Frustrating spins 1 and 7/2 on a 6-site fragment of the triangular lattice

Sites 1, 4 have spin s = 1; sites 2, 3, 5, 6 have spin s = 7/2. H = Σ J Sᵢ·Sⱼ over 7 bonds:
J = 1 on 1–3, 2–3, 3–4, 3–5
J = −1 on 5–6
J = x on 1–2, 2–5
As x rises from 0, bound the first point x* at which the ground state's total spin changes.

Bounds are rounded outwards (lower ones down, upper ones up), and the intercepts and slopes of the states' lines are rounded up. Percentages come from the printed bounds.

Write H = A + xB. For x ≤ 0, Lieb–Mattis applies to the sublattices {1,2,4,5,6} and {3}, of spins 2×1 + 3×7/2 = 25/2 and 7/2, so S = 9. Let E be the lowest energy with S = 9, and F that of the other 16 sectors. Certified diagonalization (0.2 s) gives, at x = 0:
S | multiplets | energy ≥ | slope ⟨B⟩ ≤
5 | 369 | −38.019 | 5.312
6 | 351 | −40.339 | 7.792
7 | 310 | −42.580 | 10.368
8 | 254 | −44.758 | 13.017
9 | 195 | −46.885 | 15.725
10 | 141 | −40.171 | 15.707
11 | 96 | −32.580 | 15.697
12 | 60 | −24.086 | 15.694
The 9 sectors left out have energy ≥ −35.588.

Split B into solvable pieces, with S(…) summing spins:
  S₂·S(1,5) ≥ −(7/2)×(9/2 + 1) = −19.25
So B ≥ −19.25. By Weyl, F ≥ −44.758 − 19.25x while E's state at x = 0 gives E ≤ −46.884 + 15.725x, so x* ≥ 2.126/34.975 ≥ 0.0607.

E and F are concave, so they lie above their chords and below their states' lines ⟨A⟩ + x⟨B⟩. The spin holds while one of E's lines is under F's chords, and has changed once one of F's lines is under E's chords. A coarse scan first finds the spin changed at x = 0.5, so start there.
x = 0.5: E ≥ −39.03 with line −46.872 + 15.688x, and F ≥ −39.434 (S = 7) with line −40.941 + 3.016x.
  −46.872 + 15.688x minus F's chord is −2.114 at 0 and 0.406 at 0.5, so x* ≥ 0.5×2.114/2.52 ≥ 0.419.
  −40.941 + 3.016x minus E's chord is 5.944 at 0 and −0.403 at 0.5, so x* ≤ 0.5×5.944/6.347 ≤ 0.469.
x = 0.45: E ≥ −39.814 with line −46.875 + 15.695x, and F ≥ −39.862 (S = 8) with line −43.946 + 9.078x.
  −46.872 + 15.688x minus F's chord is −2.114 at 0 and 0.0496 at 0.45, so x* ≥ 0.45×2.114/2.1636 ≥ 0.4396.
  −43.946 + 9.078x minus E's chord is 2.939 at 0 and −0.0469 at 0.45, so x* ≤ 0.45×2.939/2.9859 ≤ 0.4430.
x = 0.441: E ≥ −39.9549 with line −46.8763 + 15.6952x, and F ≥ −39.9433 (S = 8) with line −43.9643 + 9.1181x.
  [0, 0.441] is safe: at worst, at 0.441, −39.954 < −39.944.
  −46.8763 + 15.6952x minus F's chord is −0.0114168 at 0.441 and 0.04854 at 0.45, so x* ≥ 0.441 + 0.009×0.0114168/0.0599568 ≥ 0.4427.
  −43.9643 + 9.1181x minus E's chord is 0.0116821 at 0.441 and −0.047155 at 0.45, so x* ≤ 0.441 + 0.009×0.0116821/0.0588371 ≤ 0.4428.

So 0.4427 ≤ x* ≤ 0.4428. The width is 0.023% of the lower end, and Weyl's bound reached 14% of that end. To first order in x, S = 8 would cross at (−44.758 + 46.885)/(15.725 − 13.017) ≈ 0.785. Classical spins start to cant near 0.438. Further diagonalization finds a ground state with S = 8 at x = 0.444; S = 7 at x = 0.5; S = 4 at x = 1; S = 3 at x = 1.5 and 2; S = 2 at x = 3, 5 and 10.